A two-electron CdSe quantum dot in a magnetic field

Two electrons move in a continuous plane with ħω₀ = 0.5 meV of parabolic confinement and a perpendicular field of 0.5 T. CdSe is modelled by one band with m* = 0.13, dielectric constant 9.5 and |g*| = 0.7, taking 1 hartree = 27211.4 meV and μ_B = 0.057884 meV/T as exact. Is the ground state a singlet or a triplet?

Bounds on ε, on energies and on the fields at which levels change order are rounded outwards (lower ones down, upper ones up). Percentages come from the printed bounds.

In meV, ½ħω_c = 0.057884 × 0.5/0.13 = 0.22263077, ħω = √(0.5² + 0.22263077²) = 0.54732482, and the effective hartree is 27211.4 × 0.13/9.5² = 39.196476. So the relative motion is p² + r²/4 + λ/r with λ = √(39.196476/0.54732482) = 8.4625440. If λ/r raises its lowest level of angular momentum m by ε, the energy is 0.54732482(2 + m + ε) − 0.22263077m, less 0.7 × 0.057884 × 0.5 = 0.02025940 for the triplets of odd m. Only m ≥ 0 can win.

In the free state, Bazley gives ε ≥ min(λ/⟨r⟩, 2), and first order ε ≤ λ⟨r⟩/(2m + 1). The tangent 1/r ≥ 3/2a − r²/2a³ leaves an oscillator.
m | ⟨r⟩ | Bazley | a | tangent | first order
0 | √(π/2) | 2.000 | 2.7 | 4.7014 + 1(√0.1401 − 1), so 4.075 | 10.607
1 | (3/2)√(π/2) | 2.000 | 2.8 | 4.5335 + 2(√0.2290 − 1), so 3.490 | 5.304
2 | (15/8)√(π/2) | 2.000 | 3.1 | 4.0948 + 3(√0.4319 − 1), so 3.066 | 3.978
3 | (35/16)√(π/2) | 2.000 | 3.3 | 3.8466109 + 4(√0.5290345 − 1), so 2.756 | 3.315

Now let f be that state times n powers of r. Rayleigh–Ritz gives upper bounds, and the inner projection λ/r ≥ λ|g⟩⟨g|r|g⟩⁻¹⟨g|, on the functions g = (free Hamiltonian − energy)f, gives lower ones.
m | at λ = 0 | simple bounds | n = 8
0 | 1.095 | [3.324, 6.901] | [3.72197, 3.72198]
1 | 1.399 | [3.309, 4.303] | [3.56796, 3.56797]
2 | 1.744 | [3.422, 3.922] | [3.59990, 3.59991]
3 | 2.048 | [3.556, 3.863] | [3.68498, 3.68499]
The tangent at a = 3.6 puts m = 4 above 3.751 even with the Zeeman term, and rises by about 0.21 for each further m. So the ground state is the m = 1 triplet, with the m = 2 singlet 0.03193 to 0.03195 meV higher. Of the listed m, the simple bounds would leave m = 0, 1, 2 and 3 open.

The first five m have these energies at other fields, where a higher m may lie lower.
B (T) | ħω | λ | m = 0 | m = 1 | m = 2 | m = 3 | m = 4
0 | √(0.25 + 0²) = 0.5000 | 8.854 | [3.475, 3.476] | [3.554, 3.555] | [3.763, 3.764] | [4.057, 4.058] | [4.405, 4.406]
0.125 | √(0.25 + 0.05566²) = 0.5031 | 8.827 | [3.492, 3.493] | [3.510, 3.511] | [3.670, 3.671] | [3.906, 3.907] | [4.206, 4.207]
0.25 | √(0.25 + 0.1113²) = 0.5122 | 8.748 | [3.540, 3.541] | [3.499, 3.500] | [3.614, 3.615] | [3.795, 3.796] | [4.052, 4.053]
0.75 | √(0.25 + 0.33395²) = 0.60127 | 8.074 | [3.996, 3.997] | [3.733, 3.734] | [3.693, 3.694] | [3.696, 3.697] | [3.822, 3.823]
1 | √(0.25 + 0.44526²) = 0.66952 | 7.651 | [4.337, 4.338] | [3.968, 3.969] | [3.865, 3.866] | [3.796, 3.797] | [3.878, 3.879]
1.5 | √(0.25 + 0.6679²) = 0.8343 | 6.854 | [5.131, 5.132] | [4.559, 4.560] | [4.351, 4.352] | [4.162, 4.163] | [4.179, 4.180]

These selected pairs of levels provably change order:
m | n | between (T) | width/upper end | time
0 and 1 | 2 | not resolved | – | –
0 and 1 | 3 | not resolved | – | –
0 and 1 | 4 | 0.1589 and 0.1675 | 5.1% | 0.30 s
0 and 1 | 6 | 0.16428 and 0.16429 | 0.0061% | 0.19 s
1 and 3 | 8 | 0.68657 and 0.68658 | 0.0015% | 0.23 s
1 and 2 | 8 | 0.60742 and 0.60743 | 0.0016% | 0.27 s